Closed-form bounds for a benzenoid C₃₄H₂₀ hydrocarbon of eight rings in the Hubbard model

The molecule is C₃₄H₂₀, with the SMILES c1ccc2cc3cc4c(ccc5c6ccccc6c6ccc7ccccc7c6c45)cc3cc2c1. Its 34 carbons, numbered in that order, have one π orbital each, and the 41 bonds are 1–2–…–29, 30–31–32–33–34, 1–34, 4–33, 6–31, 8–29, 9–30, 12–29, 13–18, 19–28 and 22–27. The Hamiltonian is H = −t Σ hᵢⱼ + U Σ nᵢ↑nᵢ↓, where hᵢⱼ = Σσ (c†ᵢσ cⱼσ + h.c.) hops along a bond. Here t = 1 and U = 2, so energies are in units of t.

We bracket E₀, the lowest energy of this finite lattice model with 34 π electrons, from the bond graph and its spectrum. Working figures are rounded, while bounds come from interval arithmetic.

Bounds are rounded outwards (lower ones down, upper ones up), and working figures to the nearest. Gaps and percentages come from the printed bounds.

The graph is bipartite, with the 17 atoms 1, 3, 5, 7, 9, 11, 13, 15, 17, 19, 21, 23, 25, 27, 29, 31 and 33 on one sublattice and 17 on the other, so by Lieb's theorem the ground state has spin 0. Its adjacency matrix A has no zero eigenvalues, and the eigenvalues are ±x, where y = x² solves y¹⁷ − 41y¹⁶ + 758y¹⁵ − … − 1444 = 0. So x = 2.6168, 2.4227, 2.2186, 2.1285, 1.8052, 1.7039, 1.5144, 1.4142, 1.3727, 1.2383, 1.1624, 1.0758, 0.8847, 0.8418, 0.7499, 0.5571 and 0.2914. Dropping the repulsion gives E₀ ≥ −2Σx ≥ −47.997.

At half filling the repulsion equals Σ(nᵢ − 1)². Give each atom all of its repulsion and half of each hop. Its d neighbours act as one orbital with hopping √d/2, so that star's lowest energy is 0.5 − √(0.25 + d). With 20 of degree 2 and 14 of degree 3, E₀ ≥ −20×1.0000 − 14×1.3028 = −38.2392.

Langer and Mattis's bound splits H − 17 by spin, into two copies of Tσ + 0.5Σsᵢ(nᵢσ − ½), where Tσ is one spin's hopping and sᵢ = 2nᵢ,−σ − 1 = ±1 is conserved. With s the diagonal matrix of those signs, each is at least −½tr√(A² + 0.25 − 0.5(As + sA)). Changing sign on one sublattice reverses only the last term, so by concavity it can be dropped:
E₀ ≥ 17 − tr√(A² + 0.25) ≈ 17 − 2(2.6641 + 2.4738 + 2.2742 + 2.1864 + 1.8732 + 1.7757 + 1.5948 + 1.5000 + 1.4609 + 1.3354 + 1.2654 + 1.1863 + 1.0162 + 0.9791 + 0.9013 + 0.7486 + 0.5787) = −34.6282, and the certified bound is E₀ ≥ −34.629.

Counting closed walks avoids the eigenvalues. From tr A² = 82, Jensen's inequality gives E₀ ≥ 17 − 34√(41/17 + 0.25) ≥ −38.471. The graph has 41 bonds, 62 two-bond paths, 95 three-bond paths, 14 three-armed stars and eight 6-cycles, so tr A⁴ = 2×41 + 4×62 = 330 and tr A⁶ = 2×41 + 12×62 + 6×95 + 12×14 + 12×8 = 1660. The Gauss rule with these moments of y = x² has nodes at the roots of 1124y² − 7345y + 6805, 1.11763 and 5.41707, with weights 23.76596 and 10.23404. It can only overestimate √(y + 0.25), whose fourth derivative is negative, so E₀ ≥ −35.157, which recovers 86% of the 3.842 that Jensen lost.

From above, the free determinant has double occupancy 1/4 on each atom, so E₀ ≤ 17 − 2Σx ≤ −30.996. A self-consistent unrestricted determinant reaches −31.012, with |n↑ − n↓| = 0.30 (5, 32), 0.28 (30), 0.27 (7), 0.19 (3, 34), 0.16 (1, 2, 10), 0.15 (11), 0.13 (6, 31), 0.12 (4, 8, 9, 33), 0.10 (29), 0.09 (12), 0.07 (21), 0.05 (14, 16, 17, 19, 20, 28), 0.04 (13, 15, 18, 23, 25, 26) and 0.03 (22, 24, 27) on the atoms in brackets.

The free determinant Φ can also be mixed with Σ(nᵢ↑ − ½)(nᵢ↓ − ½)Φ. Φ's bond orders pᵢⱼ = (sign A)ᵢⱼ run from 0.454 on 18–19 to 0.760 on 10–11. Before rounding, they have Σp⁴ = 5.6311 over all pairs and Σp³ = 8.7623 over bonds. By Wick's theorem the new state has norm² v = (34 + 2×5.6311)/16 = 2.8289, and lies (47.9968 + 2×8.7623)/(4v) = 5.7904 above Φ. This two-state mixture has about −30.9968 + 2.8952 − √(2.8952² + 4v), and gives E₀ ≤ −32.539.

With the two-state mixture, −34.629 ≤ E₀ ≤ −32.539, a gap of 6.4% of that state's binding energy from separate atoms. The ground state is also a trial state at any other U′, with energy E₀ + (U′ − 2)D, where D = Σ⟨nᵢ↑nᵢ↓⟩. Langer and Mattis's bound is −44.001 at U′ = 0.5 and −24.760 at U′ = 4.5, so (−24.760 + 32.539)/2.5 ≤ D ≤ (−32.539 + 44.001)/1.5. The mean double occupancy D/34 therefore lies between 0.091 and 0.225.